A Delsarte–Yudin test of the axes through the vectors with 4 nonzero entries ±1 in 6 dimensions as a ground state of 1/r² on ℝP⁵

N = 120 undirected axes in ℝ⁶ act as classical particles. Two at an angle θ have the distance r = sin θ. The energy E sums 1/r² over all 7140 pairs, and E₀ is its minimum. The candidate is the axes through the vectors in ℝ⁶ with 4 entries ±1 and any others 0, normalized.

Bounds are rounded outwards (lower ones down, upper ones up). Unlike other decimals, differences from a bound (also as percentages) use its printed value.

A vector that shares j nonzero positions with a given one, i of them with the opposite sign, can be chosen in C(4, j) C(j, i) C(2, 4 − j) 2^(4 − j) ways, and the inner product is (j − 2i)/4. Opposite points share an axis, so the counts at ± each inner product are added and halved.

With t = cos²θ, a pair has f(t) = 1/(1 − t). The zonal polynomials of ℝP⁵ are P₁ = (6t − 1)/5, P₂ = (80t² − 48t + 3)/35, P₃ = (112t³ − 120t² + 30t − 1)/21, P₄ = (2304t⁴ − 3584t³ + 1680t² − 240t + 5)/165, … Decimals are calculated from unrounded values, and then rounded.
t | partners n | f | P₁ | P₂ | P₃ | P₄
0 | 27 | 1 | −1/5 | 3/35 | −1/21 | 1/33
1/16 | 48 | 16/15 | −1/8 | 1/112 | 37/1792 | −73/2816
1/4 | 28 | 4/3 | 1/10 | −4/35 | 1/28 | 1/55
9/16 | 16 | 16/7 | 19/40 | 3/80 | −79/768 | −1447/42240
So E/N = ½ Σ n f = 15971/210. The candidate's structure factors S_k = 1 + Σ n P_k are S₁ = 0, S₂ = 8/7, S₃ = 5/84, S₄ = 353/660, so it's a 1-design. Any configuration's S_k are sums of squares, and for h = Σ c_k P_k,
2E/N = 120c₀ − h(1) + Σ n (f − h) + Σ_(k≥1) c_k S_k.
A bound needs h ≤ f and c₁, c₂, … ≥ 0.

Interpolating f at its own 0, 1/16, 1/16, 1/4, 1/4, 9/16, 9/16 gives Newton coefficients 1, 16/15, 256/225, 1024/675, 4096/2025, 65536/14175, 1048576/99225, and h = 4834/3675 + (233476/99225) P₁ + (88573/33075) P₂ + (216896/99225) P₃ + (25184/19845) P₄ + (15872/33075) P₅ + (256/2835) P₆. It proves E₀/N ≥ 73.73, and misses the candidate by (c₂S₂ + c₃S₃ + c₄S₄ + c₅S₅ + c₆S₆)/2 ≈ 2.32.

In an ideal 3-design, the 119 partners would have Σt = 19, Σt² = 13/2, Σt³ = 11/4. Gauss quadrature puts them at the roots of 330t² − 163t + 8, that is at 0.0553, 0.4387, with weights 86.6, 32.4. Let h touch f nearby. The divided differences of f at 1/10, 1/10, 4/9, 4/9 are
order 0: 10/9, 10/9, 9/5, 9/5
order 1: 100/81, 2, 81/25
order 2: 20/9, 18/5
order 3: 4
Newton's products expand as
t − 1/10 = 1/15 + (5/6) P₁
(t − 1/10)² = 47/1200 + (1/3) P₁ + (7/16) P₂
(t − 1/10)²(t − 4/9) = 13/4320 + (157/2160) P₁ + (269/1440) P₂ + (3/16) P₃
So h = 12563/9720 + (10013/4860) P₁ + (619/360) P₂ + (3/4) P₃. The slack f − h = 4(t − 1/10)²(t − 4/9)²/(1 − t) is nonnegative on [0, 1). Hence E₀/N ≥ (120c₀ − h(1))/2 = (120 × 12563/9720 − 262/45)/2, and
74.63 ≤ E₀/N ≤ 76.06.

These bounds differ by 1.43, which is 44% of the 3.28 saved over random positions. Of the slack, 7.5% comes from t = 0, 1.5% from t = 1/16, 4.5% from t = 1/4, 15.4% from t = 9/16, 69.5% from S₂ and 1.6% from S₃. The candidate is not a ground state: numerical descent reaches a verified E/N ≤ 74.82, which is below the candidate's E/N by 1.23, or 86% of the gap. So 74.63 ≤ E₀/N ≤ 74.82.

Lower degrees give 70.8 (degree 1, contacts at 0.16) and 73.9 (degree 2, contacts at 0, 0.342).